Temple–Kato bounds from the top down for a linear rotor in an axial field

(a) A linear rotor has H = L² + V with V = 2 cos θ + (1/4) cos³θ, in units of its rotational constant. E₀ < E₁ < … are its levels with L_z = 2. Starting from a crude lower bound on E₂, enclose E₁ and then E₀.
(b) As in (a), with V = 4 cos θ + (1/4) cos³θ.

Bounds are rounded outwards (lower ones down, upper ones up), and energy variances are rounded up. Gaps and percentages come from the rounded numbers as printed.

(a) Writing ψ = f(θ) sin²θ e^(2iϕ) turns H into −∇² + V on f, where ∇²f = f″ + 5f′ cot θ, with weight sin⁵θ, and V gains the constant 6. With c = cos θ ∈ [−1, 1] and the constant 6 included, V = c³/4 + 2c + 6.

Without V, level n is n(n + 5). Since
  V − 15/4 = c³/4 + 2c + 9/4 = (c + 1)[(1/4)(c − 1/2)² + 35/16] ≥ 0
min–max gives E₂ ≥ 14 + 15/4 = 71/4.

Write η for a state's mean energy and σ² for its variance. For χ = 1/12 + c − c²/4, (H − 12)χ = −c⁵/16 + c⁴/4 − 23c³/48 + c/6. Averaging over the normalized measure, ⟨cⁿ⁺²⟩/⟨cⁿ⟩ = (n + 1)/(n + 7) and odd moments vanish, so ⟨c²⟩ = 1/7, ⟨c⁴⟩ = 1/21, ⟨c⁶⟩ = 5/231, ⟨c⁸⟩ = 5/429 and ⟨c¹⁰⟩ = 1/143. Then
  ‖χ‖² = ⟨c⁴/16 − c³/2 + 23c²/24 + c/6 + 1/144⟩ = 1/336 + 23/168 + 1/144 = 37/252
  (χ, (H − 12)χ) = ⟨c⁷/64 − c⁶/8 + 35c⁵/96 − 11c⁴/24 − 47c³/576 + c²/6 + c/72⟩ = −5/1848 − 11/504 + 1/42 = −1/1386
  ‖(H − 12)χ‖² = ⟨c¹⁰/256 − c⁹/32 + 47c⁸/384 − 23c⁷/96 + 481c⁶/2304 + c⁵/12 − 23c⁴/144 + c²/36⟩ = 1/36608 + 235/164736 + 2405/532224 − 23/3024 + 1/252 = 577/247104
so η₁ = 12 + (−1/1386)/(37/252) = 4882/407 and σ₁² = (577/247104)/(37/252) − (2/407)² < 0.0159. As (H − E₁)(H − 71/4) ≥ 0, E₁ ≥ 4882/407 − 0.0159/(71/4 − 4882/407) > 11.99232.

Now E₁ ≥ 47/4 serves in Temple's inequality for the lowest level. For f = 1 − c/3, (H − 6)f = −c⁴/12 + c³/4 − 2c²/3. With the same moments,
  ‖f‖² = ⟨c²/9 − 2c/3 + 1⟩ = 1/63 + 1 = 64/63
  (f, (H − 6)f) = ⟨c⁵/36 − c⁴/6 + 17c³/36 − 2c²/3⟩ = −1/126 − 2/21 = −13/126
  ‖(H − 6)f‖² = ⟨c⁸/144 − c⁷/24 + 25c⁶/144 − c⁵/3 + 4c⁴/9⟩ = 5/61776 + 125/33264 + 4/189 = 901/36036
so η = 6 + (−13/126)/(64/63) = 755/128 and σ² = (901/36036)/(64/63) − (13/128)² < 0.0143. Thus E₀ ≥ 755/128 − 0.0143/(47/4 − 755/128) > 5.89599.

Since E₀ ≤ 755/128, also (H − 755/128)(H − E₁) ≥ 0, and χ gives Kato's E₁ ≤ 4882/407 + 0.0159/(4882/407 − 755/128) < 11.99770.

So 5.89599 ≤ E₀ ≤ 5.89844, a gap of 0.030% of the height above the bottom of the well (8.15). Numerically (uncertified) E₀ ≈ 5.897330. On the same scale the lower bound misses it by 0.016%, and the upper by 0.014%. The interval 11.99232 ≤ E₁ ≤ 11.99770, around the numerical 11.994106, is 0.088% of the numerical spacing.

(b) With c = cos θ ∈ [−1, 1] and the constant 6 included, V = c³/4 + 4c + 6.

Without V, level n is n(n + 5). Since
  V − 7/4 = c³/4 + 4c + 17/4 = (c + 1)[(1/4)(c − 1/2)² + 67/16] ≥ 0
min–max gives E₂ ≥ 14 + 7/4 = 63/4.

For χ = 1/6 + c − c²/2, (H − 12)χ = −c⁵/8 + c⁴/4 − 47c³/24 + 2c/3. Averaging over the normalized measure, ⟨cⁿ⁺²⟩/⟨cⁿ⟩ = (n + 1)/(n + 7) and odd moments vanish, so ⟨c²⟩ = 1/7, ⟨c⁴⟩ = 1/21, ⟨c⁶⟩ = 5/231, ⟨c⁸⟩ = 5/429 and ⟨c¹⁰⟩ = 1/143. Then
  ‖χ‖² = ⟨c⁴/4 − c³ + 5c²/6 + c/3 + 1/36⟩ = 1/84 + 5/42 + 1/36 = 10/63
  (χ, (H − 12)χ) = ⟨c⁷/16 − c⁶/4 + 29c⁵/24 − 23c⁴/12 − 95c³/144 + 2c²/3 + c/9⟩ = −5/924 − 23/252 + 2/21 = −1/693
  ‖(H − 12)χ‖² = ⟨c¹⁰/64 − c⁹/16 + 53c⁸/96 − 47c⁷/48 + 2113c⁶/576 + c⁵/3 − 47c⁴/18 + 4c²/9⟩ = 1/9152 + 265/41184 + 10565/133056 − 47/378 + 4/63 = 201/8008
so η₁ = 12 + (−1/693)/(10/63) = 1319/110 and σ₁² = (201/8008)/(10/63) − (1/110)² < 0.159. As (H − E₁)(H − 63/4) ≥ 0, E₁ ≥ 1319/110 − 0.159/(63/4 − 1319/110) > 11.94861.

Now E₁ ≥ 47/4 serves in Temple's inequality for the lowest level. For f = 1 − 2c/3 + c²/6, (H − 6)f = c⁵/24 − c⁴/6 + 11c³/12 − c²/3 − 1/3. With the same moments,
  ‖f‖² = ⟨c⁴/36 − 2c³/9 + 7c²/9 − 4c/3 + 1⟩ = 1/756 + 1/9 + 1 = 841/756
  (f, (H − 6)f) = ⟨c⁷/144 − c⁶/18 + 11c⁵/36 − 5c⁴/6 + 41c³/36 − 7c²/18 + 2c/9 − 1/3⟩ = −5/4158 − 5/126 − 1/18 − 1/3 = −1787/4158
  ‖(H − 6)f‖² = ⟨c¹⁰/576 − c⁹/72 + 5c⁸/48 − c⁷/3 + 137c⁶/144 − 23c⁵/36 + 2c⁴/9 − 11c³/18 + 2c²/9 + 1/9⟩ = 1/82368 + 25/20592 + 685/33264 + 2/189 + 2/63 + 1/9 = 3937/22464
so η = 6 + (−1787/4158)/(841/756) = 51932/9251 and σ² = (3937/22464)/(841/756) − (3574/9251)² < 0.00829. Thus E₀ ≥ 51932/9251 − 0.00829/(47/4 − 51932/9251) > 5.61231.

Since E₀ ≤ 51932/9251, also (H − 51932/9251)(H − E₁) ≥ 0, and χ gives Kato's E₁ ≤ 1319/110 + 0.159/(1319/110 − 51932/9251) < 12.01585.

So 5.61231 ≤ E₀ ≤ 5.61367, a gap of 0.014% of the height above the bottom of the well (9.86). Numerically (uncertified) E₀ ≈ 5.613081. On the same scale the lower bound misses it by 0.0078%, and the upper by 0.0060%. The interval 11.94861 ≤ E₁ ≤ 12.01585, around the numerical 11.981300, is 1.1% of the numerical spacing.